The monomer–dimer gas on a two-dimensional net with coordination 4 and 5

The infinite net has sites A to E in each cell (r₁,r₂). The bonds are A–B, A–C(1,0), A–D, A–E(0,−1), B–C, B–D, B–E, B–E(0,−1), C–D, C–D(−1,0), C–E, D–E and their translates, where a bare letter means cell 0. Dimers cover bonds, no two sharing a site, with activity z = 1. Bound the pressure p = lim (ln Z)/N per site.

Bounds are rounded outwards (lower ones down, upper ones up). Gaps and percentages come from the printed numbers.

By Heilmann–Lieb the matching polynomial's roots are real, with squares x ≤ 4(5 − 1) = 16. So p is the mean of g(x) = ½ ln(1 + x), whose derivatives alternate in sign. By Godsil, ⟨xᵏ⟩ counts closed walks of length 2k on the tree of self-avoiding paths.

From A, the paths of 1, 2, … steps number 4, 16, 58, 190, 602, and the closed walks of 2, 4, … steps 4, 4² + 4×4 = 32, 4³ + 2×4×16 + 4×4² + 58 = 314, then 3380 and 38264.
From B or D, the paths of 1, 2, … steps number 5, 19, 62, 202, 670, and the closed walks of 2, 4, … steps 5, 5² + 3 + 4×4 = 44, 5³ + 2×5×19 + 3² + 4×4² + 62 = 450, then 4932 and 56288.
From C or E, the paths of 1, 2, … steps number 5, 19, 64, 206, 663, and the closed walks of 2, 4, … steps 5, 5² + 3 + 4×4 = 44, 5³ + 2×5×19 + 3² + 4×4² + 64 = 452, then 4982 and 57162.
With seven rings of 3 bonds per cell, the mean first departs from that on the tree of all non-reversing paths at k = 3: 432 − 6×7/5 = 2118/5.

For k = 0, 1, …, the moments mₖ = ⟨xᵏ⟩ begin 1, 24/5, 208/5, 2118/5, 23208/5, 265164/5, 3113458/5, 37273372/5. The means of (16 − x)xᵏ begin 56/5, 176/5, 242, 2136, 106164/5, 1129166/5.

A Gauss, Radau or Lobatto rule replaces the spectrum by a few weighted nodes with the same moments up to order K, fixing none, one or both ends of x's range as nodes. The others are the roots of a polynomial that is orthogonal under the weight which vanishes at those ends. The rule integrates a Hermite interpolant of g, whose remainder has one sign, so rules with a node at 0 give lower bounds and the others upper bounds.
K = 1: Lobatto gives (7/10) g(0) + (3/10) g(16), so p ≥ 0.424.
   Gauss gives g(24/5), so p ≤ 0.879.
K = 2: Radau gives (29/65) g(0) + (36/65) g(26/3), so p ≥ 0.628.
   Radau gives (196/225) g(22/7) + (29/225) g(16) ≈ 0.619 + 0.183, so p ≤ 0.802.
K = 3: Lobatto gives (19/50) g(0) + 0.5611 g(55/8) + (43/730) g(16) ≈ 0 + 0.579 + 0.083, so p ≥ 0.662.
   Gauss, from the roots of 232x² − 2799x + 3784, gives 0.6375 g(1.551) + 0.3625 g(10.51) ≈ 0.299 + 0.443, so p ≤ 0.742.
K = 4: Radau, from the roots of 1892x² − 29112x + 85335, gives 0.28481 g(0) + 0.45115 g(3.940) + 0.26404 g(11.45) ≈ 0 + 0.360 + 0.333, so p ≥ 0.693.
   Radau, from the roots of 9196x² − 96280x + 103895, gives 0.57646 g(1.222) + 0.39705 g(9.248) + 0.026487 g(16) ≈ 0.230 + 0.462 + 0.038, so p ≤ 0.730.
K = 5: Lobatto, from the roots of 103895x² − 1440516x + 3599010, gives 0.2561 g(0) + 0.4295 g(3.269) + 0.3025 g(10.60) + 0.01189 g(16) ≈ 0 + 0.3117 + 0.3707 + 0.0168, so p ≥ 0.699.
   Gauss, from the roots of 121523x³ − 2286684x² + 10509882x − 6798522, gives 0.4650 g(0.7709) + 0.3324 g(6.050) + 0.2026 g(12.00) ≈ 0.133 + 0.325 + 0.260, so p ≤ 0.718.

Gaps are relative to the last row's midpoint, p ≈ 0.709, and some odd K are skipped.
K | p ≥ | p ≤ | gap/p
6 | 0.7054 | 0.7146 | 1.3%
7 | 0.7068 | 0.7115 | 0.66%
8 | 0.7083 | 0.7108 | 0.35%
10 | 0.70915 | 0.70984 | 0.097%
12 | 0.70936 | 0.70956 | 0.028%
13 | 0.70939 | 0.70950 | 0.016%
These rules and 13 exact moments took 1 s. The Mayer series begins 12/5 − 52/5 + 353/5 − 2901/5 ≈ −517.6, with growing terms. Over a range of z, K = 8 gives:
z | p ≥ | p ≤
1/4 | 0.334152 | 0.334179
1/2 | 0.50212 | 0.50248
1 | 0.7083 | 0.7108
2 | 0.9455 | 0.9555
4 | 1.204 | 1.233
10 | 1.566 | 1.637

The covered share of the sites is ρ = ⟨zx/(1 + zx)⟩. Its derivatives in x alternate too, and the rules without the top node are Padé approximants. These are the first few.
ρ ≤ 24z/(5 + 24z) ≤ 0.8276
ρ ≥ 72z/(15 + 130z) ≥ 0.4965
ρ ≤ (5568z + 18920z²)/(1160 + 13995z + 18920z²) ≤ 0.7187
ρ ≥ (45408z + 305152z²)/(9460 + 145560z + 426675z²) ≥ 0.6026
ρ ≤ (2916552z + 29603632z² + 33992610z³)/(607615 + 11433420z + 52549410z² + 33992610z³) ≤ 0.6747
K = 13 gives 0.64874 ≤ ρ ≤ 0.64954. The Bethe approximation, which ignores rings, gives p ≈ 0.7137, and that lies 0.59% of p above the upper bound.